Quantum bond vibrations in a C₂₆H₁₄ skeleton with seven six-membered rings

In a Su–Schrieffer–Heeger model without Coulomb terms, 26 π electrons in all, each of spin ½, move on 26 carbon atoms, bonded along 1–2–3–4–5–6–7–8–9–10–11–12–13–14–1, 4–13, 5–23–22–21–7, 6–11, 8–18–19–20–21, 9–15–16–17–18, 17–26–25–24–19. The one-electron matrix h has −t on each of the 32 bonds, and each t is the coordinate of its own untruncated oscillator, with the potential (t − 1)²/κ and the quantum ω. In units of an unstrained bond's hopping, κ = 0.6 and ω = 0.05. Enclose the ground energy E, counted from the free oscillators' zero-point energy.

Bounds are rounded outwards (lower ones down, upper ones up), and both terms of a bond's energy are rounded so as to lower it. The tables' gaps come from the printed numbers.

At t = 1, det(x + h) = x²⁶ − 32x²⁴ + 446x²² − 3577x²⁰ + 18374x¹⁸ − 63656x¹⁶ + 152501x¹⁴ − 254647x¹² + 294469x¹⁰ − 230591x⁸ + 116845x⁶ − 35090x⁴ + 5152x² − 196. The occupied Hückel levels are −2.644, −2.362, −2.021, −1.965, −1.597, −1.569, −1.256, −1.185, −1.174, −0.923, −0.840, −0.705, −0.236, which before rounding give −36.955. A Lewis structure that doubles 1–14, 2–3, 4–13, 5–23, 6–7, 8–18, 9–10, 11–12, 15–16, 17–26, 19–20, 21–22, 24–25, at t = 1.6, gives E ≤ −13·2.6 = −33.8.

At any geometry the electrons' energy is at least −tr|X|, with X = h − μ, and tr|X| ≤ tr(A + XA⁻¹X)/2 for every matrix A > 0. That is quadratic in the t's, so H lies above a set of softened harmonic oscillators. For μ = 0 and a diagonal A, each atom adds −A/2. A bond gains −ct², with c the mean of 1/A on its two atoms, and its ground energy is −c/(1 − κc) + (ω/2)(√(1 − κc) − 1).
A = 2.2, as in McClelland's bound, gives E ≥ −26·1.1 − 32(0.625 + 0.0037) = −48.7184. Better, take A = 2 on the 14 atoms with two bonds and 2.4 on the twelve atoms with three bonds:
seven bonds of type 2–2: c = 1/2, 1 − κc = 7/10, energy −0.7143 − 0.0041
14 bonds of type 2–3: c = 11/24, 1 − κc = 29/40, energy −0.6322 − 0.0038
eleven bonds of type 3–3: c = 5/12, 1 − κc = 3/4, energy −0.5556 − 0.0034
So E ≥ −(14·2 + 12·2.4)/2 − 7·0.7184 − 14·0.636 − 11·0.559 = −48.4818.

From above, relaxing the bonds to t = 1 + κp, with p the bond order, moves the levels to −3.51, −3.16, −2.73, −2.65, −2.17, −2.13, −1.73, −1.61, −1.57, −1.25, −1.15, −1.02, −0.38, at an elastic cost of 6.585. From the unrounded levels, that determinant gives E ≤ −43.512, and mixing in states with one phonon and one electron–hole pair gives E ≤ −43.560 (60 ms). The unrounded levels' HOMO–LUMO gap goes from 0.472 to 0.762. The tables give upper minus lower bound relative to the upper bound's gain over Hückel, here 6.605. The choice A = |X|, with μ at the Fermi level, makes the inequality exact at one geometry. At the relaxed one its diagonal is 1.86, 1.83, 1.81, 2.08, 2.07, 2.08, 2.08, 2.07, 2.13, 1.66, 2.15, 1.64, 2.15, 1.78, 1.79, 1.79, 2.13, 2.08, 2.15, 1.66, 2.14, 1.78, 1.81, 1.74, 1.87, 1.74. The first two rows are worked above, and each later bound is a separate certificate with a full matrix A.
A | E ≥ | gap
a number | −48.7184 | 78%
by number of bonds | −48.4818 | 75%
|X| with every t ≈ 1.35 | −43.851 | 4.4%
|X| at the relaxed geometry | −43.708 | 2.2%
optimized (20 ms) | −43.706 | 2.2%

At the relaxed geometry the comparison potential touches the true one and is convex, so for classical nuclei that geometry is the global minimum (to 10⁻⁶ in energy). The optimized A leaves frequencies of 0.59 to 0.87 times ω. Against the determinant it loses 0.194, 1.3% of that in the potential's minimum and 98.7% in zero-point energy, while the phonon admixture gains 0.048. Uncertified:
bonds | Hückel p | relaxed t | mean t in the lower bound
1–2 | 0.60 | 1.34 | 1.34
1–14 | 0.73 | 1.45 | 1.45
2–3 | 0.71 | 1.44 | 1.44
3–4 | 0.58 | 1.33 | 1.34
4–5 | 0.50 | 1.30 | 1.30
4–13 | 0.51 | 1.31 | 1.31
5–6 | 0.55 | 1.34 | 1.34
5–23 | 0.53 | 1.30 | 1.30
6–7 | 0.54 | 1.32 | 1.32
6–11, 8–9 | 0.48 | 1.28 | 1.28
7–8 | 0.54 | 1.33 | 1.33
7–21 | 0.49 | 1.29 | 1.29
8–18 | 0.55 | 1.33 | 1.33
9–10 | 0.65 | 1.41 | 1.40
9–15, 16–17 | 0.49 | 1.27 | 1.27
10–11 | 0.55 | 1.31 | 1.32
11–12 | 0.61 | 1.38 | 1.37
12–13 | 0.58 | 1.35 | 1.35
13–14 | 0.54 | 1.31 | 1.31
15–16 | 0.78 | 1.49 | 1.49
17–18 | 0.52 | 1.31 | 1.31
17–26 | 0.61 | 1.38 | 1.38
18–19 | 0.50 | 1.31 | 1.30
19–20 | 0.57 | 1.34 | 1.34
19–24 | 0.56 | 1.33 | 1.33
20–21 | 0.62 | 1.39 | 1.38
21–22 | 0.51 | 1.28 | 1.29
22–23 | 0.76 | 1.48 | 1.47
24–25 | 0.69 | 1.43 | 1.42
25–26 | 0.65 | 1.37 | 1.38

one change | range of relaxed t | E ≥, relaxed A | E ≥, optimized A | E ≤ | gap
ω = 0.03 | as above | −43.630 | −43.629 | −43.541 | 1.3%
ω = 0.3 | as above | −44.683 | −44.611 | −43.759 | 13%
ω = 0.5 | as above | −45.463 | −45.290 | −43.889 | 20%
ω = 1 | as above | −47.413 | −46.880 | −44.145 | 38%
κ = 0.1 | 1.05 to 1.08 | −38.083 | −38.083 | −38.054 | 2.6%
κ = 0.2 | 1.09 to 1.16 | −39.210 | −39.209 | −39.154 | 2.5%
κ = 0.3 | 1.14 to 1.24 | −40.335 | −40.334 | −40.254 | 2.4%
κ = 1.2 | 1.47 to 2.04 | −50.464 | −50.457 | −50.203 | 1.9%
κ = 1.5 | 1.54 to 2.32 | unstable | −53.849 | −53.548 | 1.8%